The scattering length of the potential e^(−r) (1 − 3e^(−r))² in the s wave, bounded by its Born series

In the continuum in three dimensions, H = −∇² + g v(r) (ħ = 1, mass ½), with v(r) = e^(−r) (1 − 3e^(−r))². At zero energy and ℓ = 0 the radial function R approaches 1 − a/r. How tightly do N Born terms confine a at g = −2.6 and g = 80, and what changes with v multiplied by e^(−r)?

Bounds are rounded outwards (lower ones down, upper ones up), as is the limit on the eigenvalues x, but coefficients in formulas go to the nearest. Percentages, except shares of μ, come from the printed numbers.

Expand r R = Σ(−g)ⁿfₙ from the free solution f₀ = r. Later orders are bounded and solve −fₙ₊₁″ = v fₙ with fₙ₊₁(0) = 0. Then a = m₀g − m₁g² + m₂g³ − …, with mₙ = fₙ₊₁(∞).

v f₀ = r e^(−r) − 6r e^(−2r) + 9r e^(−3r)
f₁ = 7/6 − (2 + r)e^(−r) + (3/2 + 3r/2)e^(−2r) − (2/3 + r)e^(−3r)
m₀ = 7/6 ≈ 1.166667
v f₁ = 7e^(−r)/6 − (9 + r)e^(−2r) + (24 + 15r/2)e^(−3r) − (83/3 + 19r)e^(−4r) + (35/2 + 39r/2)e^(−5r) − (6 + 9r)e^(−6r)
f₂ = 11807/36000 − 7e^(−r)/6 + (5/2 + r/4)e^(−2r) − (29/9 + 5r/6)e^(−3r) + (223/96 + 19r/16)e^(−4r) − (253/250 + 39r/50)e^(−5r) + (1/4 + r/4)e^(−6r)
m₁ = 11807/36000 ≈ 0.3279722
m₂ ≈ 0.09779171, m₃ ≈ 0.02944376, m₄ ≈ 0.008886950, m₅ ≈ 0.002684266, m₆ ≈ 0.0008109510

These are moments of a positive measure μ on the eigenvalues x of the Birman–Schwinger kernel K = √v (−∇²)⁻¹ √v, and a = ∫ g dμ/(1 + gx). Here Tr K = 1/2 = 0.5 and Tr K² = 61/600 ≈ 0.10167, which exceeds each x², so 0 < x < 1/3.1. For g > −3.1, Jensen's inequality for dμ shows that (7g/6)/(1 + 11807g/42000) is below a for repulsion and above it for attraction. For x dμ it gives a ≤ 7g/6 − (11807g²/36000)/(1 + 0.298171g). For (1 − 3.1x)dμ, whose mean is (m₁ − 3.1m₂)/(m₀ − 3.1m₁) ≈ 0.165505, it gives a ≥ 0.307953g/(1 + 0.165505g) + 0.858714g/(1 + 10g/31). With m₀m₂ − m₁² ≈ 0.0065245, m₀m₃ − m₁m₂ ≈ 0.0022781 and m₁m₃ − m₂² ≈ 0.000093519, the two-point Gauss rule sharpens the first formula to (7g/6 + 0.0793781g²)/(1 + 0.349157g + 0.0143333g²). Decimals are shown rounded, while these formulas, the Born sums and the bounds use unrounded ones. The tables use such rules for N moments, fixing nodes at the ends of the range as needed (Radau, Lobatto), and gaps are relative to a as found by direct integration.

At g = −2.6 the sector has no bound state, since 2.6 < 3.1:
N | Born sum | lower | upper | gap
1 | −3.033 | −18.9 | −3.0 | 120%
2 | −5.250 | −16.8 | −11.2 | 42%
3 | −6.969 | −15.3 | −12.89 | 18%
4 | −8.315 | −14.04 | −13.204 | 6.3%
5 | −9.371 | −13.36 | −13.2339 | 0.95%
6 | −10.20 | −13.252 | −13.237217 | 0.11%
7 | −10.85 | −13.23773 | −13.2373014 | 0.0032%
Direct integration (uncertified) gives −13.2373035, so the four-term sum misses by 37% and the Gauss rule by 0.25%.

At g = 80 the series diverges, its radius being below m₀/m₁ ≈ 3.557:
N | Born sum | lower | upper | gap
1 | 93.33 | 3.48 | 93.4 | 1630%
2 | −2006 | 3.97 | 15.04 | 200%
3 | 48060 | 4.29 | 8.88 | 83%
4 | −1158000 | 4.98 | 8.09 | 56%
5 | 2.796×10⁷ | 5.05 | 6.23 | 21%
6 | −6.757×10⁸ | 5.41 | 6.14 | 13%
7 | 1.633×10¹⁰ | 5.42 | 5.575 | 2.8%
Direct integration (uncertified) gives 5.523, so the upper bound has 83% of the slack at N = 4.

With v multiplied by e^(−r):
v f₀ = r e^(−2r) − 6r e^(−3r) + 9r e^(−4r)
f₁ = 25/288 − (1/4 + r/4)e^(−2r) + (4/9 + 2r/3)e^(−3r) − (9/32 + 9r/16)e^(−4r)
m₀ = 25/288 ≈ 0.08680556
m₁ ≈ 0.005610790, m₂ ≈ 0.0004885459, m₃ ≈ 0.00004517950
Now Tr K = 7/48 ≈ 0.14583 and Tr K² = 52657/5644800 ≈ 0.0093284, so 0 < x < 1/10.3. For g > −10.3, 0.0365172g/(1 + 0.0199476g) + 0.0502883g/(1 + 10g/103) ≤ a ≤ 25g/288 − 0.00561079g²/(1 + 0.0870726g). At g = −2.6 that is −0.275038 ≤ a ≤ −0.27472, around the integrated −0.2749384, a gap of 0.12% instead of 18%. The Gauss rule (25g/288 + 0.00376841g²)/(1 + 0.108048g + 0.00135580g²) gives a ≤ −0.2749370. Numerically, the largest x is 1/10.66 instead of 1/3.310, and its share of μ 63% instead of 91%.